Ground-state phase diagram of the hard-core lattice gas on the triangular lattice

The infinite triangular lattice consists of the integer points (x, y), with metric R² = x² + xy + y². Each site has an occupation n = 0 or 1, and H = Σ V nᵢnⱼ − Σ μ nᵢ, counting each pair once, with couplings labelled by symmetry class. No two particles may form a pair of class 1, 2, 3, 4 or 5.

class | R² | example | pairs per site
1 | 1 | (0,0) to (1,0) | 3
2 | 3 | (0,0) to (1,1) | 3
3 | 4 | (0,0) to (2,0) | 3
4 | 7 | (0,0) to (2,1) | 6
5 | 9 | (0,0) to (3,0) | 3
6 | 12 | (0,0) to (2,2) | 3
8 | 16 | (−3,0) to (1,0) | 3
9 | 19 | (0,0) to (3,2) | 6

Bound the ground-state energy per site, E₀, for all real V₆, V₈, V₉ and μ.

With spatial averages θ = ⟨n⟩ and P = ⟨nᵢnⱼ⟩, the energy per site is E = −μθ + 3V₆P₆ + 3V₈P₈ + 6V₉P₉. An inequality that holds in every state of a small cluster can be averaged over all the cluster's symmetry images. That makes it a linear constraint on these moments in any configuration, periodic or not. Below, a, b, c, … are the values on a cluster's sites, in order, and brackets give the classes of their pairs.

On the 7-site cluster a (−2,0), b (1,0), c (2,0), d (5,0), e (0,2), f (1,2), g (0,3), add these lines, whose means follow the arrows:
  a + d → 2θ
  −(ae + df) → −2P₆
  −(ac + bd) → −2P₈
  −(af + ag + de + dg) → −4P₉
Over 20 allowed states the least sum is 0, so L₁ = θ − P₆ − P₈ − 2P₉ ≥ 0.
On the 19-site cluster a (0,−1), b (1,−1), c (2,−1), d (3,−1), e (4,−1), f (0,0), g (1,0), k (2,0), l (3,0), m (−1,1), o (0,1), p (1,1), r (2,1), s (3,1), t (−1,2), u (0,2), v (1,2), w (2,2), β (0,3), add:
  2(a + e) − (b + c + d + f + g + k + l + m + o + p + r + s + t + u + v + w + β) → −13θ
  bs + cβ + dm + fw + lt − 2(ar + eo) → P₆
  ms − 2(aβ + eβ) → −3P₈
  −2(as + aw + em + et) → −8P₉
  bw + bβ + dt + dβ + fs + lm + mw + st − 2(al + av + ef + eu) → 0, in a further class 7, with R² = 13
Over 48 allowed states the least sum is −1, so L₂ = 1 − 13θ + P₆ − 3P₈ − 8P₉ ≥ 0.
On a (2,−2), b (0,−1), c (1,−1), d (2,−1), e (3,−1), f (−1,0), g (0,0), k (1,0), l (2,0), m (3,0), o (−1,1), p (0,1), r (1,1), s (2,1), t (−2,2), u (−1,2), v (0,2), w (1,2), β (2,2), γ (−1,3), ζ (0,3), add:
  6(a + t + β) − 3(b + c + d + e + f + g + k + l + m + o + p + r + s + u + v + w + γ + ζ) → −36θ
  3(bs + cγ + dζ + eo + fw + mu) − 6(av + gβ + lt) → 0, in class 6
  3(bζ + eγ + fm) − 7(at + aβ + tβ) → −12P₈
  −6(aγ + aζ + bβ + et + fβ + mt) → −36P₉
  3(bm + bw + bγ + cζ + dγ + ef + eu + eζ + fs + fζ + mo + mγ) − 6(au + aw + cβ + dt + oβ + st) → 0, in class 7
Over 64 allowed states the least sum is −3, so L₃ = 1 − 12θ − 4P₈ − 12P₉ ≥ 0.
On a (1,−1), b (2,−1), c (3,−1), d (−1,0), e (0,0), f (1,0), g (2,0), k (3,0), l (−1,1), m (0,1), o (1,1), p (2,1), r (3,1), s (−2,2), t (−1,2), u (0,2), v (1,2), w (2,2), β (−1,3), γ (0,3), ζ (1,3), add:
  3(d + s) − (a + b + c + e + f + g + k + l + m + o + p + r + t + u + v + w + β + γ + ζ) → −13θ
  ar + aβ + bγ + cl + cζ + ew + kt + lζ + rβ − 3(dv + gs) → 3P₆
  aζ + cβ + lr − 3(dk + sw) → −3P₈
  −3(cs + dw + dζ + ks) → −12P₉
  aw + aγ + bβ + bζ + ct + cγ + er + eζ + kl + kβ + lw + rt − 3(bs + dp + dγ + ps) → 0, in class 7
Over 68 allowed states the least sum is −1, so L₄ = 1 − 13θ + 3P₆ − 3P₈ − 12P₉ ≥ 0.

These, with the obvious P₆ ≥ 0, P₈ ≥ 0 and P₉ ≥ 0, enclose a polytope with 7 vertices. As E is linear, its least value at a vertex bounds E₀ from below.

vertex | k with Lₖ = 0 | θ | P₆ | P₈ | P₉ | E
I | 1 | 0 | 0 | 0 | 0 | 0
II | 1, 2, 3 | 1/12 | 1/12 | 0 | 0 | (3V₆ − μ)/12
III | 2, 4 | 1/13 | 0 | 0 | 0 | −μ/13
IV | 2, 3, 4 | 1/14 | 1/42 | 0 | 1/84 | (V₆ + V₉ − μ)/14
V | 1, 3, 4 | 1/16 | 1/48 | 0 | 1/48 | (V₆ + 2V₉ − μ)/16
VI | 1, 2, 3, 4 | 1/16 | 0 | 1/16 | 0 | (3V₈ − μ)/16
VII | 1, 4 | 1/19 | 0 | 0 | 1/38 | (3V₉ − μ)/19

Periodic structures realize these:
I: the empty lattice.
II: particles only at (0,0), with periods (2,2), (−2,4) (12-site 2√3×2√3 cell).
III: particles only where 3x − y ≡ 0 mod 13 (13-site √13×√13 cell).
IV: particles only where 3x − y ≡ 0 mod 14 (14-site cell).
V: particles only where 2x − 3y ≡ 0 mod 16 (16-site cell).
VI: particles only at (0,0), with periods (4,0), (0,4) (16-site 4×4 cell).
VII: particles only where 2x − 3y ≡ 0 mod 19 (19-site √19×√19 cell).

As all 7 are realized, the bound is always exact. A realized vertex is a ground state wherever no adjacent vertex (in brackets) is lower, for example:
V: 9V₆ ≥ 6V₉ + μ (II), V₆ ≥ 6V₉ + μ (IV), 3V₈ ≥ V₆ + 2V₉ (VI), 10V₉ + 3μ ≥ 19V₆ (VII).
VI: μ ≥ 3V₈ (I), 12V₆ ≥ 9V₈ + μ (II), 13V₈ + μ ≤ 0 (III), 8V₆ + 8V₉ ≥ 21V₈ + μ (IV), V₆ + 2V₉ ≥ 3V₈ (V), 16V₉ + μ ≥ 19V₈ (VII).
VII: μ ≥ 3V₉ (I), 13V₉ + 2μ ≤ 0 (III), 19V₆ ≥ 10V₉ + 3μ (V), 19V₈ ≥ 16V₉ + μ (VI).

The last table starts from the box in which each moment has its own range, and admits the Lₖ by cluster size. It counts the region's vertices and those that a structure realizes. The searches whose results were kept took 0.6 s, with candidate clusters and inequalities already listed.

inequalities | vertices | realized | relative volume
none | 16 | 1 | 2150000
up to 7 sites | 5 | 1 | 44700
up to 19 sites | 5 | 4 | 1.05
up to 21 sites | 7 | 7 | 1.00